Thermal correlation of the spin-½ XYZ model on the chain at T = 16

The infinite chain has a site at each integer. Bonds join sites that differ by 1. Each site has Pauli matrices X, Y, Z, and H is the sum of XᵢXⱼ + 2 YᵢYⱼ + 3 ZᵢZⱼ over bonds. Bound ⟨Z₁Z₂⟩, where spin 1 is on the site at 0 and spin 2 is on the site at 1, in any equilibrium state at temperature T = 16 that has all of H's symmetries.

Bounds are rounded outwards (lower ones down, upper ones up), unless marked "about". Gaps come from the printed numbers.

In equilibrium no local operator a can lower the free energy, which gives the energy–entropy balance ⟨a†[H,a]⟩/T ≥ ⟨a†a⟩ ln(⟨a†a⟩/⟨aa†⟩). The right side is convex, and so at least its tangent (1 + t)⟨a†a⟩ − c⟨aa†⟩ whenever c ≥ eᵗ.

Let spins 3 and 4 be those at positions −1 and 2. Then [H, X₁] = −4iZ₁Y₂ − 4iZ₁Y₃ + 6iY₁Z₂ + 6iY₁Z₃ and [H, Z₁] = −2iY₁X₂ − 2iY₁X₃ + 4iX₁Y₂ + 4iX₁Y₃, and so on. Symmetry, with complex conjugation, reduces the averages needed below to m₁ = ⟨Z₁Z₂⟩, m₂ = ⟨X₁X₂⟩, m₃ = ⟨Y₁Y₂⟩, m₄ = ⟨Z₂Z₃⟩, m₅ = ⟨Y₂Y₃⟩ and m₆ = ⟨X₂X₃⟩. Each inequality is scaled to whole numbers.

For a lower bound:
a = X₁X₂ − Y₁Y₂ has ⟨a†a⟩ = 2 + 2m₁, ⟨aa†⟩ = 2 + 2m₁ and ⟨a†[H,a]⟩ = −24m₁ − 4m₂ − 8m₃ − 24m₄, and with t = 0, c = 1 gives −6m₁ − m₂ − 2m₃ − 6m₄ ≥ 0.
a = X₂ + X₁ + iY₁Z₂ + iZ₁Y₂ has ⟨a†a⟩ = 4 − 4m₁ + 4m₂ + 4m₃, ⟨aa†⟩ = 4 + 4m₁ + 4m₂ − 4m₃ and ⟨a†[H,a]⟩ = 8 − 32m₁ − 8m₃ + 24m₄ − 16m₅ − 8m₆, and with t = 1/4, c = 9/7 gives 9 + 114m₁ + 2m₂ − 149m₃ + 21m₄ − 14m₅ − 7m₆ ≥ 0.
a = X₂ − X₁ − iY₁Z₂ + iZ₁Y₂ has ⟨a†a⟩ = 4 − 4m₁ − 4m₂ − 4m₃, ⟨aa†⟩ = 4 + 4m₁ − 4m₂ + 4m₃ and ⟨a†[H,a]⟩ = 40 − 64m₁ − 48m₂ − 56m₃ + 24m₄ + 16m₅ + 8m₆, and with t = 1, c = 11/4 gives 11 + 30m₁ − 12m₂ + 31m₃ + 3m₄ + 2m₅ + m₆ ≥ 0.
a = −iY₂ + X₁Z₂ + iY₁ − Z₁X₂ has ⟨a†a⟩ = 4 − 4m₁ − 4m₂ − 4m₃, ⟨aa†⟩ = 4 + 4m₁ + 4m₂ − 4m₃ and ⟨a†[H,a]⟩ = 32 − 56m₁ − 40m₂ − 48m₃ + 24m₄ + 16m₅ + 8m₆, and with t = 1, c = 11/4 gives 10 + 31m₁ + 33m₂ − 12m₃ + 3m₄ + 2m₅ + m₆ ≥ 0.
Added with weights 31, 4, 25, 10, these make 411 + 1330m₁ + 7m₂ − 3m₃ + 3m₄ + 14m₅ + 7m₆ ≥ 0. As no m exceeds 1 in size, m₁ ≥ −89/266, about −0.335.

For an upper bound:
a = X₁X₂ + Y₁Y₂ has ⟨a†a⟩ = 2 − 2m₁, ⟨aa†⟩ = 2 − 2m₁ and ⟨a†[H,a]⟩ = −24m₁ − 4m₂ − 8m₃ + 24m₄, and with t = 0, c = 1 gives −6m₁ − m₂ − 2m₃ + 6m₄ ≥ 0.
a = −iY₂ + X₁Z₂ − iY₁ + Z₁X₂ has ⟨a†a⟩ = 4 + 4m₁ − 4m₂ + 4m₃, ⟨aa†⟩ = 4 − 4m₁ + 4m₂ + 4m₃ and ⟨a†[H,a]⟩ = −16 − 40m₁ + 8m₂ − 32m₃ − 24m₄ − 16m₅ + 8m₆, and with t = 0, c = 1 gives −2 − 21m₁ + 17m₂ − 4m₃ − 3m₄ − 2m₅ + m₆ ≥ 0.
a = X₂ + X₁ − iY₁Z₂ − iZ₁Y₂ has ⟨a†a⟩ = 4 + 4m₁ + 4m₂ − 4m₃, ⟨aa†⟩ = 4 − 4m₁ + 4m₂ + 4m₃ and ⟨a†[H,a]⟩ = −8 − 32m₁ − 16m₂ − 8m₃ − 24m₄ + 16m₅ − 8m₆, and with t = 1/8, c = 17/15 gives −14 − 331m₁ − 29m₂ + 256m₃ − 45m₄ + 30m₅ − 15m₆ ≥ 0.
a = −iY₂ + Z₁X₂ has ⟨a†a⟩ = 2 + 2m₁, ⟨aa†⟩ = 2 − 2m₁ and ⟨a†[H,a]⟩ = −12 − 24m₁ − 8m₂ − 4m₃ − 12m₄, and with t = −1/8, c = 23/26 gives −38 − 261m₁ − 26m₂ − 13m₃ − 39m₄ ≥ 0.
Added with weights 53, 14, 1, 6, these make −270 − 2509m₁ + 16m₃ − 3m₄ + 2m₅ − m₆ ≥ 0. As no m exceeds 1 in size, m₁ ≤ −248/2509, about −0.099.

Imposing this for every a on k connected sites, at 12 equally spaced t up to ±0.6875, with stationarity and positive density matrices on k + 1 sites, is a semidefinite program. Gaps are relative to the size of a 14-site cluster's uncertified −0.19.
k | shapes of k sites | unknown averages | m₁ ≥ | m₁ ≤ | gap | time
1 | 1 | 3 | −1.000 | 0.184 | 623% | 0.4 s
2 | 1 | 6 | −0.307 | −0.112 | 103% | 0.1 s
3 | 1 | 24 | −0.229 | −0.156 | 38% | 0.6 s
4 | 1 | 63 | −0.208 | −0.173 | 18% | 14 s

At k = 4, the range is [−0.917, 0.975] without the balance inequalities, [−0.393, −0.173] with only the negative t, [−0.208, −0.135] with only the positive t, and [−0.213, −0.172] with four t up to ±0.5625. Leaving out stationarity gives [−0.210, −0.170]. At other temperatures, with the t spaced to suit, it is [−0.049, −0.046] at T = 64, [−0.099, −0.091] at T = 32, [−0.446, −0.293] at T = 8 and [−0.769, −0.390] at T = 4.